Density-matrix conditions for a 10-site piece of the triangular lattice in the Hubbard model

The sites, with one orbital each, lie on a triangular grid:

 1
   2   3   4
 5   6   7   8   9
              10

The 15 nearest-neighbour bonds are 1–2–3–4, 5–6–7–8–9–10, 2–5, 2–6, 3–6, 3–7, 4–7, 4–8 and 8–10. The Hamiltonian is H = −t Σ hᵢⱼ + U Σ nᵢ↑nᵢ↓, where hᵢⱼ = Σσ (c†ᵢσ cⱼσ + h.c.) hops along a bond. Here t = −1 and U = 8, so energies are in units of |t|.

We bound E₀, the lowest energy of this finite lattice model with 12 electrons and any spin, by minimizing ⟨H⟩ under conditions that every two-electron density matrix obeys. The dual solutions are verified in interval arithmetic.

Bounds are rounded outwards (lower ones down, upper ones up). Gaps, gains and their percentages come from the printed numbers.

The one-electron levels are −2.082, −1.764, −1.479, −1, −0.642, −0.355, 0.325, 1.260, 2.288 and 3.450, so 12 free electrons close a shell below a gap of 0.680. The best determinant found, which breaks spin symmetry with |n↑ − n↓| up to 0.94, gives E₀ ≤ 9.693 and a Lanczos vector of spin 0 over 44,100 determinants gives E₀ ≤ 7.653, a correlation energy of 2.040.

Averaged over spin rotations and the symmetry (9↔10), the one- and two-electron density matrices have 1883 distinct entries, which fix ⟨H⟩ and are tied by ⟨Σnᵢ⟩ = 12 and ⟨c†c(Σnᵢ − 12)⟩ = 0. Condition D asks for ⟨A†A⟩ ≥ 0 for every combination A of products cc, which gives blocks of 55 singlet and 45 triplet pairs. Alone, it lets all 66 electron pairs take the ground state of two electrons with the one-body terms divided by 11. That energy is at least −0.3381 for a singlet and −0.3497 for a triplet, so E₀ ≥ 66×(−0.3497) = −23.0802. This puts 6.00 electrons in one orbital.

Q does the same for c†c†, and G for c†c less a constant, with 100 charge and 100 spin operators. T1 and T2 ask for ⟨A†A + AA†⟩ ≥ 0 with A made of ccc or of c†cc, in which three-electron terms cancel. Here their terms lie on at most two sites or on one of the 24 connected triples. Symmetry splits the blocks further.

conditions | largest block | seconds | E₀ ≥ | gap/correlation energy
DQ | 46 | 2.2 | 4.021 | 178%
DG | 82 | 3.4 | 4.388 | 160%
DQG | 82 | 4.9 | 6.451 | 59%
DQG + T1 | 116 | 7.9 | 6.761 | 44%
DQG + T2 terms within a bond | 90 | 7.1 | 6.563 | 53%
DQG + T2 terms on any two sites | 228 | 10 | 6.828 | 40%
DQG + T1 + T2 | 357 | 27 | 7.109 | 27%

The optima found violate the missing conditions by these lowest eigenvalues, for A with a unit vector of coefficients over distinct products of spin orbitals.

optimum | Q (singlet, triplet) | G (charge, spin) | T1 (spin ½, 3/2) | T2 (spin ½, 3/2)
D | −5.0, −2.0 | −30, −8.0 | −4.8, −2.0 | −26, −6.7
DQ | imposed | −0.41, −0.56 | −0.12, −0.059 | −0.56, −0.56
DG | −0.22, −0.051 | imposed | −0.17, −0.024 | −0.20, −0.086
DQG | imposed | imposed | −0.041, −0.015 | −0.066, −0.046
DQG + T1 | imposed | imposed | imposed | −0.045, −0.037

A most violated T2 operator at the DQG optimum has 1%, 74% and 25% of its weight on one, two and three sites. Of the 0.658 that T1 and T2 gain together, T1 alone brings 47% and T2 within bonds 17%. Taking one block out of DQG lowers its unrounded bound by 1.979 for Q's singlets, 0.612 for G's spin block, 0.210 for D's singlets, 0.068 for G's charge block and 0.010 for Q's triplets, and by under 0.001 for D's triplets. Some of the uncertified optimal moments compare with the symmetry-averaged trial state's as follows.

moment | DQ | DQG | all five | trial state
⟨n₁⟩ | 1.119 | 1.078 | 1.067 | 1.069
⟨n₂⟩ | 1.193 | 1.213 | 1.219 | 1.257
⟨n₃⟩ | 1.225 | 1.236 | 1.240 | 1.242
⟨n₄⟩ | 1.215 | 1.212 | 1.203 | 1.210
⟨n₅⟩ | 1.168 | 1.150 | 1.132 | 1.104
⟨n₁↑n₁↓⟩ | 0.126 | 0.085 | 0.077 | 0.078
⟨n₂↑n₂↓⟩ | 0.204 | 0.238 | 0.254 | 0.292
⟨n₃↑n₃↓⟩ | 0.229 | 0.253 | 0.264 | 0.274
⟨n₄↑n₄↓⟩ | 0.220 | 0.230 | 0.227 | 0.239
⟨n₅↑n₅↓⟩ | 0.174 | 0.165 | 0.152 | 0.127
⟨h₁₂⟩ | −1.002 | −0.714 | −0.669 | −0.585
⟨h₂₃⟩ | −0.650 | −0.588 | −0.633 | −0.769
⟨h₂₅⟩ | −0.748 | −0.737 | −0.687 | −0.509
⟨h₂₆⟩ | −0.742 | −0.752 | −0.783 | −0.838
⟨h₃₄⟩ | −0.765 | −0.663 | −0.617 | −0.543
⟨S₁·S₂⟩ | −0.575 | −0.276 | −0.258 | −0.152
⟨S₂·S₃⟩ | −0.201 | −0.099 | −0.100 | −0.097
⟨S₂·S₅⟩ | −0.272 | −0.192 | −0.170 | −0.021
⟨S₂·S₆⟩ | −0.244 | −0.138 | −0.159 | −0.188
natural occupation 5 | 1.848 | 1.631 | 1.600 | 1.698
natural occupation 6 | 1.581 | 1.405 | 1.351 | 1.191
natural occupation 7 | 0.682 | 0.923 | 0.930 | 0.845
natural occupation 8 | 0.150 | 0.373 | 0.382 | 0.412

As the electron number N varies, the first three rungs give these lower bounds.

N | best determinant | trial spin | E₀ ≤ | DQ | DG | DQG | last gap/correlation energy
8 | −6.096 | 0 | −7.133 | −10.047 | −8.364 | −8.191 | 102%
9 | −4.573 | 1/2 | −5.711 | −9.565 | −7.367 | −7.201 | 131%
10 | −2.719 | 0 | −3.678 | −7.552 | −4.909 | −4.746 | 111%
11 | 3.238 | 1/2 | 1.628 | −2.565 | −0.727 | 0.155 | 91%
12 | 9.693 | 0 | 7.653 | 4.021 | 4.388 | 6.451 | 59%
13 | 16.538 | 1/2 | 14.159 | 11.394 | 10.417 | 13.558 | 25%
14 | 23.850 | 0 | 21.721 | 19.613 | 17.375 | 21.355 | 17%